Ground-state positivity for an Ising–XXZ model on a star with three arms

Each site has a spin ½ with Pauli matrices X, Y, Z, and a string is a product of these. Without a trial state, bound ⟨O⟩ from below in every ground state, for
  (a) H = 2Z₁Z₂ + 2Z₁Z₃ − Z₁Z₄ + X₁X₂ + Y₁Y₂
    O = −X₁X₂
  (b) H = 3Z₁Z₂ + 3Z₁Z₃ + 3Z₁Z₄ + 2X₁X₂ + 2Y₁Y₂
    O = −Z₁Z₃

Lower bounds are rounded down. Percentages come from the rounded numbers as printed.

(a) No operator A can lower a ground state's energy E₀, so ⟨A†[H, A]⟩ = ⟨A†(H − E₀)A⟩ ≥ 0. Write Re for the Hermitian part. Squares have nonnegative means in any state. A commutator with H has mean 0 in any eigenstate. Take
  A₁ = 10Y₂ + iX₁Z₂ + 12iZ₁X₂ − Z₁Y₂Z₃
    [H, A₁] = −40iZ₁X₂ + 20Y₁ − 46Y₂ + 4iX₂Z₃ − 4Y₁Z₂Z₃ + 2Y₁Z₂Z₄ + 20iX₁Z₂ − 2iX₁Z₃
    Re(A₁†[H, A₁]) = −920 − 936Z₁Z₂ + 398Y₁Y₂ + 78Z₂Z₃ + 90Z₁Z₃ + 2Z₁Z₄ − 390X₁X₂ − 2X₁X₂Z₃Z₄
  A₂ = 2Z₁ + iY₁X₂
    [H, A₂] = 2Z₂ + 4iX₁Y₂ + 4X₁X₂Z₃ − 2X₁X₂Z₄ − 4iY₁X₂ − 2Z₁
    Re(A₂†[H, A₂]) = −8 + 8Z₁Z₂ − 10Y₁Y₂ − 4Z₁Z₃ + 2Z₁Z₄ − 10X₁X₂
  A₃ = 6 − 7Z₁Z₄ + 5iY₁X₂Z₃
    A₃†A₃ = 110 − 84Z₁Z₄ − 70X₁X₂Z₃Z₄
  i[H, Y₁X₂Z₃]/2 = 2X₁X₂ − X₁X₂Z₃Z₄ − Z₁Z₃ + Z₂Z₃, whose mean is 0
  i[H, Y₁X₂Z₄]/2 = 2X₁X₂Z₃Z₄ − X₁X₂ − Z₁Z₄ + Z₂Z₄, whose mean is 0
Let W = Re(A₁†[H, A₁]) + 42Re(A₂†[H, A₂]) + A₃†A₃ − 76(i[H, Y₁X₂Z₃]/2) − 2(i[H, Y₁X₂Z₄]/2), and compare it with O term by term:
operator | coefficient in W | in 960·O
X₁X₂ | −390 + 42·(−10) − 76·2 − 2·(−1) = −960 | −960
Z₁Z₂ | −936 + 42·8 = −600 | 0
Y₁Y₂ | 398 + 42·(−10) = −22 | 0
Z₂Z₃ | 78 − 76 = 2 | 0
Z₁Z₃ | 90 + 42·(−4) − 76·(−1) = −2 | 0
Z₁Z₄ | 2 + 42·2 − 84 − 2·(−1) = 4 | 0
X₁X₂Z₃Z₄ | −2 − 70 − 76·(−1) − 2·2 = 0 | 0
Z₂Z₄ | −2 | 0
1 | −920 + 42·(−8) + 110 = −1146 | 0
So 960·O = W + 1146 + 600Z₁Z₂ + 22Y₁Y₂ − 2Z₂Z₃ + 2Z₁Z₃ − 4Z₁Z₄ + 2Z₂Z₄. As ⟨W⟩ ≥ 0 and no string's mean exceeds 1 in size, ⟨O⟩ ≥ (1146 − 600 − 22 − 2 − 2 − 4 − 2)/960 = 257/480 ≥ 0.5354.

Numerically (uncertified) the least mean is 0.555, of which the bound proves 96%.

(b) Take
  A₁ = 5X₃ − 3iZ₁Y₃
    [H, A₁] = 30iZ₁Y₃ − 18X₃ − 12Y₁X₂Y₃ + 12X₁Y₂Y₃
    Re(A₁†[H, A₁]) = −180 − 204Z₁Z₃ − 36X₁X₂ − 36Y₁Y₂
  A₂ = 5X₁X₂ − 2iY₁X₂Z₃ − 2iY₁X₂Z₄
    [H, A₂] = 30iY₁X₂Z₃ − 24X₁X₂ − 24X₁X₂Z₃Z₄ + 30iY₁X₂Z₄ + 8Z₁Z₃ + 8Z₁Z₄ − 8Z₂Z₃ − 8Z₂Z₄
    Re(A₂†[H, A₂]) = −240 − 246Z₁Z₃ − 240Z₃Z₄ − 246Z₁Z₄ − 32X₁X₂ − 32Y₁Y₂ − 32X₁X₂Z₃Z₄ − 32Y₁Y₂Z₃Z₄
  A₃ = 2 + 2Z₁Z₃ + Z₁Z₄ + Y₁Y₂ + Z₃Z₄ + iY₁X₂Z₃
    A₃†A₃ = 12 + 10Z₁Z₃ + 8Z₁Z₄ + 4Y₁Y₂ + 8Z₃Z₄ + 4X₁X₂ + 2X₁X₂Z₃Z₄ + 2Y₁Y₂Z₃Z₄ + 2Z₂Z₃
  i[H, Y₁X₂Z₃]/2 = 3X₁X₂ + 3X₁X₂Z₃Z₄ − 2Z₁Z₃ + 2Z₂Z₃, whose mean is 0
  i[H, X₁Y₂Z₃]/2 = −3Y₁Y₂ − 3Y₁Y₂Z₃Z₄ − 2Z₂Z₃ + 2Z₁Z₃, whose mean is 0
Let W = 5Re(A₁†[H, A₁]) + 3Re(A₂†[H, A₂]) + 90A₃†A₃ − 28(i[H, Y₁X₂Z₃]/2) + 28(i[H, X₁Y₂Z₃]/2):
operator | in W | in 746·O
Z₁Z₃ | 5·(−204) + 3·(−246) + 90·10 − 28·(−2) + 28·2 = −746 | −746
X₁X₂ | 5·(−36) + 3·(−32) + 90·4 − 28·3 = 0 | 0
Y₁Y₂ | 5·(−36) + 3·(−32) + 90·4 + 28·(−3) = 0 | 0
Z₃Z₄ | 3·(−240) + 90·8 = 0 | 0
Z₁Z₄ | 3·(−246) + 90·8 = −18 | 0
X₁X₂Z₃Z₄ | 3·(−32) + 90·2 − 28·3 = 0 | 0
Y₁Y₂Z₃Z₄ | 3·(−32) + 90·2 + 28·(−3) = 0 | 0
Z₂Z₃ | 90·2 − 28·2 + 28·(−2) = 68 | 0
1 | 5·(−180) + 3·(−240) + 90·12 = −540 | 0
So 746·O = W + 540 + 18Z₁Z₄ − 68Z₂Z₃. Thus ⟨O⟩ ≥ (540 − 18 − 68)/746 = 227/373 ≥ 0.6085.

Numerically the least mean is 0.832, of which the bound proves 73%.